Two equal rooms joined by two doors

The hard box 0 < x < 26, 0 < y < 10 has a thin hard wall at x = 13, open for 0 < y < 1 and 2 < y < 10. Bound the lowest levels of the continuum −∇².

Bounds, including those on the lowest level's shift, are rounded outwards (lower ones down, upper ones up). Gaps and the shift come from the printed numbers.

Without the wall, the first levels are 97π²/8450 = 0.1133 and 269π²/16900 = 0.157096. With the doors shut, the first is 269π²/16900 = 0.157096. At energy E, the mode sin qy with q = mπ/10 has κ = √(q² − E), and with unit value at the wall and zero at both ends, its slope drops there by D = 2κ coth 13κ.

Weinstein's method lowers the levels by relaxing ψ = 0 on the wall to the single condition ∫gψ dy = 0. Take g = 1 on (1, 1.25), 1 on (1.25, 1.75) and 4 on (1.75, 2), so that G = ∫g sin qy dy = [cos(q) + 3 cos(7q/4) − 4 cos(2q)]/q. At E = 0.121:

m | κ | D | G | G²/D ≤
1 | 0.149345i | −0.11609 | 0.8687 | −6.500
2 | 0.52324 | 1.0465 | 1.4880 | 2.116
3 | 0.8759 | 1.752 | 1.6854 | 1.622
4 | 1.2075 | 2.415 | 1.418 | 0.833
5 | 1.532 | 3.064 | 0.782 | 0.200
6 | 1.8526 | 3.705 | −0.019 | 0.001
7 | 2.1714 | 4.343 | −0.7425 | 0.127
8 | 2.489 | 4.978 | −1.1826 | 0.281
9 | 2.806 | 5.612 | −1.233 | 0.271
10 | 3.1223 | 6.245 | −0.916 | 0.135

The later terms add at most 0.621, for a total of at most −0.293. A negative total means that the constraint removes the one level below E, so λ₁ ≥ 0.121. From above, let ψ solve −∇²ψ = Eψ in each room. Across the doors it is piecewise linear, with 0 at the ends and 0 at 0.5, 1 at 2.5 and 2 at 6. Its transform is F = [−2 sin(2q) + 12/7 sin(5q/2) + 11/14 sin(6q)]/q². At E = 0.124:

m | κ | D | F | F²D ≤
1 | 0.15907i | −0.1726 | 7.942 | −10.88
2 | 0.5204 | 1.041 | −1.6456 | 2.82
3 | 0.8742 | 1.748 | −1.2966 | 2.94
4 | 1.2063 | 2.413 | −0.271 | 0.18
5 | 1.531 | 3.062 | −0.491 | 0.74
6 | 1.852 | 3.704 | −0.362 | 0.49
7 | 2.1707 | 4.341 | 0.238 | 0.25
8 | 2.4885 | 4.977 | 0.374 | 0.70
9 | 2.8054 | 5.611 | 0.205 | 0.24
10 | 3.122 | 6.244 | 0.174 | 0.19

The later terms add at most 1.50, for a total of at most −0.83. This has the sign of ∫|∇ψ|² − Eψ², so λ₁ ≤ 0.124. With several functions of each kind the sums become matrices, whose negative eigenvalues count the levels. The first row below starts afresh, with a constant g on each piece of wall and a single hat function in each door, and later rows subdivide these, most finely near the wall's tips. Levels that the first row already fixes to within 0.05% are left out.

functions g, ψ | λ₁ | λ₃ | λ₅ | λ₁'s gap/shift | time
1, 2 | 0.1206 to 0.1275 | 0.2373 to 0.2450 | 0.426 to 0.445 | 19% | 0.1 s
4, 5 | 0.1213 to 0.1232 | 0.2381 to 0.2405 | 0.427 to 0.440 | 5.4% | 0.1 s
8, 12 | 0.12149 to 0.12178 | 0.2383 to 0.2387 | 0.4276 to 0.4290 | 0.82% | 0.2 s
18, 27 | 0.121548 to 0.121580 | 0.2383 to 0.2385 | 0.4277 to 0.4280 | 0.090% | 0.4 s

The shift of λ₁ from the shut room is 0.03551 to 0.03555, and the table divides by the first. This shift is also the splitting from the lowest odd state, since that ignores the doors.